LiH³⁺ in a hard spheroid

Let r₁ and r₂ be the distances from z = −0.5 and z = 0.5 on the axis. An electron is kept to r₁ + r₂ < 5, with ψ = 0 on the boundary and H = −½∇² − 1/r₁ − 3/r₂, in atomic units. Enclose E, the lowest level with L_z = 2, in the 3D continuum.

Bounds are rounded outwards (lower ones down, upper ones up), as are the least and greatest ratios before they are added. Gaps come from the printed numbers.

Removing the wall and merging the charges gives E ≥ −8/9.

With ξ, η = (r₁ ± r₂) and ψ = (x + iy)² f(ξ)g(η), 2r₁r₂(H − ε)ψ/ψ = α(ξ) + β(η), where
  αf = (1 − ξ²)f″ − 6ξf′ − (½εξ² + 4ξ)f,
  βg = (η² − 1)g″ + 6ηg′ + (½εη² − 2η)g.
For positive f and g that vanish at the wall, min α + min β ≥ 0 proves E ≥ ε, and max α + max β ≤ 0 proves E ≤ ε, since (H − ε)ψ/ψ then has one sign (Barta). Put ξ = 1 + 4t in f and η = 1 − 2t in g, with derivatives in t from now on. When a quotient's numerator and denominator are expanded in t^j(1 − t)^(n − j), it is a weighted mean of the ratios of their coefficients.

At ε = −0.1:
  αf = −(½t + t²)f″ − (1.5 + 6t)f′ − (3.95 + 15.6t − 0.8t²)f, and a finite α needs f″(1) = −5f′(1),
  f = (1 − t)(17 − 31t + 23t² − 8t³ + t⁴) = 17 − 48t + 54t² − 31t³ + 9t⁴ − t⁵,
  α = (4.85 + 1.25t + 26.85t² − 95.5t³ + 89.25t⁴ − 22t⁵ + 0.8t⁶)/(17 − 31t + 23t² − 8t³ + t⁴),
  with ratios 4.85/17 ≈ 0.285, 30.35/71 ≈ 0.427, 105.85/123 ≈ 0.861, 121.4/114 ≈ 1.065, 49.1/60 ≈ 0.818, 12.75/17 ≈ 0.750, 5.5/2 ≈ 2.750.
  βg = −(t − t²)g″ − (3 − 6t)g′ − (2.05 − 4.2t + 0.2t²)g,
  g = 14 − 9t + 2t²,
  β = (−1.7 + 7.25t − 16.7t² + 10.2t³ − 0.4t⁴)/(14 − 9t + 2t²),
  with ratios −1.7/14 ≈ −0.121, 0.45/47 ≈ 0.010, −5.15/59 ≈ −0.087, −8.25/33 ≈ −0.250, −1.35/7 ≈ −0.193.
Since 0.28 − 0.25 > 0, E ≥ −0.1.

At ε = 0.09:
  αf = −(½t + t²)f″ − (1.5 + 6t)f′ − (4.045 + 16.36t + 0.72t²)f,
  f = (1 − t)(48 − 83t + 58t² − 20t³ + 3t⁴) = 48 − 131t + 141t² − 78t³ + 23t⁴ − 3t⁵,
  α = (2.34 − 31.045t + 118.21t² − 182.72t³ + 123.305t⁴ − 34.68t⁵ − 2.16t⁶)/(48 − 83t + 58t² − 20t³ + 3t⁴),
  with ratios 2.34/48 ≈ 0.0488, −17.005/205 ≈ −0.0830, −1.915/363 ≈ −0.0053, 26.47/342 ≈ 0.0774, 9.055/181 ≈ 0.0500, −4.575/51 ≈ −0.0897, −6.75/6 ≈ −1.1250.
  βg = −(t − t²)g″ − (3 − 6t)g′ − (1.955 − 3.82t − 0.18t²)g,
  g = 68 − 42t + 10t² − t³,
  β = (−6.94 + 9.87t − 12.75t² + 8.595t³ − 2.02t⁴ − 0.18t⁵)/(68 − 42t + 10t² − t³),
  with ratios −6.94/68 ≈ −0.1021, −24.83/298 ≈ −0.0833, −42.67/522 ≈ −0.0817, −39.835/457 ≈ −0.0872, −18.3/200 ≈ −0.0915, −3.425/35 ≈ −0.0979.
Since 0.078 − 0.081 < 0, E ≤ 0.09.

Polynomials fitted to flatten α and β do better, and are checked exactly. Numerical solutions guide the fits and each ε. The ranges are taken at ε ≈ E, and gaps are relative to the rise 0.952 above the free level for charge 4. Degrees 2 and 3 gave no enclosure.
degree | range of α | range of β | lower | upper | relative gap | seconds
4 | 0.30 | 2.4e-5 | −0.05 | 0.10 | 0.16 | 0.2
6 | 0.024 | 9.8e-10 | 0.0601 | 0.0671 | 0.0074 | 0.1
8 | 0.0027 | 2.2e-13 | 0.06260 | 0.06332 | 7.6e-4 | 0.1
11 | 8.5e-5 | 5.0e-16 | 0.062930 | 0.062953 | 2.4e-5 | 0.1
15 | 7.7e-7 | 6.0e-16 | 0.06294148 | 0.06294169 | 2.2e-7 | 0.1
α and β approach the separation constants 0.08994 and −0.08994 (uncertified).

Scaling the wall and both foci together:
focus's z | lower | upper
0.35 | 1.83894 | 1.83895
0.45 | 0.42697 | 0.42698
0.5 | 0.06294 | 0.06295
0.7 | −0.56592 | −0.56591